Twelve pairs in 24 random-matrix levels, with two bands

A grain has 24 twofold levels at ε₁, …, ε₂₄ = 0, 1.4, 1.9, 2.5, 3.6, 5.2, 6.3, 7.2, 8.7, 9.5, 9.7, 10.5, 11.3, 12.9, 13.8, 14.7, 15.5, 17.3, 18.7, 20, 21.3, 21.8, 22.5, 23. With b_i† creating a pair in level i and n_i = b_i†b_i = 0 or 1, H = Σ 2ε_i n_i − Σ G_ij b_i†b_j, where G_ij = 0.3 among odd levels, 0.15 among even ones and 0.1 between the two. Bound the lowest energy E of 24 electrons that are all paired (2,704,156 states).

Bounds are rounded outwards (lower ones down, upper ones up). Gaps come from the printed numbers.

The best single filling of twelve levels gives E ≤ 133 − 2.7 = 130.3. Second-order perturbation theory lowers that by 0.3²/3.2 + 0.3²/5.2 + 0.3²/8.2 + 0.3²/10 + … (144 terms) ≈ 0.278, to 130.022, which the bounds below show to be over E. ⟨H⟩ is linear in the positive matrix P_ij = ⟨b_i†b_j⟩ of trace 12, and a single pair's energies are ≥ −0.41, 2.60, 3.45, 4.84, …, so E ≥ 12·(−0.41) = −4.92. Yang's cap of 12·13/24 = 13/2 on P's eigenvalues gives E ≥ (13/2)·(−0.41) + (11/2)·2.60 ≥ 11.63.

Projected BCS gives E ≤ 129.965, a gain of 0.335 on the single filling, and gaps are shares of that. Minimizing ⟨H⟩ under more and more conditions that every state obeys (⪰ 0 marks a Gram matrix) gives lower bounds:
(1) P ⪰ 0, ⟨n_i⟩ ≤ 1 and Σ⟨n_i⟩ = 12 (300 moments, 0.2 s): E ≥ 104.294, gap 7663%. This optimum has |P(1,2)| = 1.00, above √((1 − ⟨n₁⟩)(1 − ⟨n₂⟩)) = √((1 − 1.00)(1 − 1.00)), which (2) forbids.
(2) Holes, ⟨b_i b_j†⟩ ⪰ 0 (300 moments, 0.2 s): E ≥ 129.918, gap 14%.
(3) Positive density matrices for all 276 sets of two levels (576 moments, 0.9 s): E ≥ 129.918, no gain to these digits.
(4) ⟨n_i n_j⟩ ⪰ 0 and Σ_j ⟨n_i n_j⟩ = 12⟨n_i⟩ (576 moments, 1 s): E ≥ 129.918, no gain to these digits.
(5) The 48 matrices ⟨m b_i†b_j + (1 − m) b_j b_i†⟩ ⪰ 0, with m = n_k or 1 − n_k and i, j ≠ k (576 moments, 2 s): E ≥ 129.918, no gain to these digits.
At (5), dropping (2) gives 129.902, (3) gives 129.918 and (4) gives 129.918.

Some of the moments at some of these optima (uncertified), beside the trial states':
optimum | (1) | (2) | (4) | projected BCS
⟨n₁⟩ | 1.00 | 1.00 | 1.00 | 1.00
⟨n₉⟩ | 1.00 | 0.99 | 0.99 | 0.99
⟨n₁₀⟩ | 1.00 | 0.99 | 0.99 | 1.00
⟨n₁₁⟩ | 1.00 | 0.98 | 0.98 | 0.98
⟨n₁₂⟩ | 0.32 | 0.98 | 0.98 | 0.99
⟨n₁₃⟩ | 0.40 | 0.05 | 0.05 | 0.03
⟨n₁₄⟩ | 0.05 | 0.005 | 0.005 | 0.003
⟨n₁₅⟩ | 0.09 | 0.01 | 0.01 | 0.01
⟨n₁₆⟩ | 0.02 | 0.002 | 0.002 | 0.001
⟨n₂₄⟩ | 0.004 | 0.0003 | 0.0003 | 0.0002
P(12,1) | 0.57 | 0.004 | 0.004 | 0.003
P(12,11) | 0.57 | 0.02 | 0.02 | 0.01
P(12,13) | 0.36 | 0.12 | 0.12 | 0.07
P(12,14) | 0.12 | 0.04 | 0.04 | 0.02
P(12,24) | 0.03 | 0.01 | 0.01 | 0.01
P's top eigenvalue | 12.00 | 1.10 | 1.10 | 1.08

In all, E is 129.918 to 129.965, with the lower bound from step (2), whose own certificate isn't printed. Other sectors are bounded by separate runs of step (5) and of the trial states. A single electron added to level 13 blocks it and brings ε = 11.3, for an energy of 141.362 to 141.386, while 12 pairs have 129.918 to 129.965 and 13 have 152.282 to 152.314. The first minus the mean of the other two, an odd–even difference, is 0.222 to 0.286, so an unpaired electron in this level costs energy.